Ground state of 8 particles with the Yukawa repulsion exp(−2r)/r in a 3D harmonic trap

8 identical classical particles move in 3 dimensions, each with the energy U = ρ²/2 at distance ρ from the centre. Each of the 28 pairs adds v = exp(−2r)/r, with r the straight-line distance. Enclose the lowest energy E₀ over all configurations.

Bounds are rounded outwards (lower ones down, upper ones up). Gaps come from the printed bounds.

The tangent in r² at r = 1.3 gives v ≥ 0.15997 − 0.060853r² (rounded outwards). As Σ_pairs r² ≤ 8 Σρ², each particle is left with U − 0.486824ρ² ≥ 0, and E₀ ≥ 4.479.

The best of 600 numerical descents (point group D4d), with its particles grouped by ρ, and with distances and energies from the unrounded positions:
particles | ρ | nearest r | ΣU | Σv within
8 | 0.896 | 1.053 | 3.211 | 1.921
The total, verified and rounded up, gives E₀ ≤ 5.132.

Let K(x, x′) = Σ_m K_m(ρ, ρ′) P_m(cos γ), with Legendre polynomials of the angle γ at the centre. If each K_m is a positive semidefinite form in a few functions of ρ, then Σ_ij K, with i = j included, is a sum of squares. Subtracting it and sharing the one-body terms among the pairs gives E₀ ≥ 28 min [v − 2K(x, x′) + W(x) + W(x′)] with W = [U − K(x, x)]/7. With functions adapted to the trial configuration above, a semidefinite program picks K at sampled positions, and the minimum is then bounded rigorously on small cells, and far out by the growth of U. Its dual, the relaxed optimum, is a pair distribution that no configuration need have. The table gives its (uncertified) particle count and mean ρ. Gaps are relative to 8a|v′(a)| = 2.89, with a = 1.05 the median nearest distance.
functions for m = 0, 1, … | relaxed optimum | lower bound | gap | seconds
3 1 | 8 at 0.86 | 4.556 | 20% | 5.9
3 1 1 1 | 8 at 0.84 | 4.830 | 10% | 5.5
4 2 2 1 1 | 8 at 0.89 | 5.106 | 0.90% | 5.8
4 3 2 2 1 1 1 | 8 at 0.89 | 5.106 | 0.90% | 6.5
5 3 3 3 2 2 1 1 1 | 8 at 0.89 | 5.112 | 0.69% | 7.2

A harmonic costs nothing on a thin shell where its own sum vanishes. On the trial's largest row, the unrounded angles give Σ_ij P_m(cos γ) = 0, 0.09, 0, 8.56, 22.21, 4.39, 4.18, 1.83 for m = 1 to 8. Of the best kernel's gap of 0.020 (with shares from unrounded values), 68% is the trial's Σ_ij K, led by m = 7 (44%) and m = 2 (24%). Passing from sampled positions to whole cells loses 2%, and the rest is pairs above the minimum.

In all, 5.112 ≤ E₀ ≤ 5.132, a gap of 0.69% against the tangent's 23%.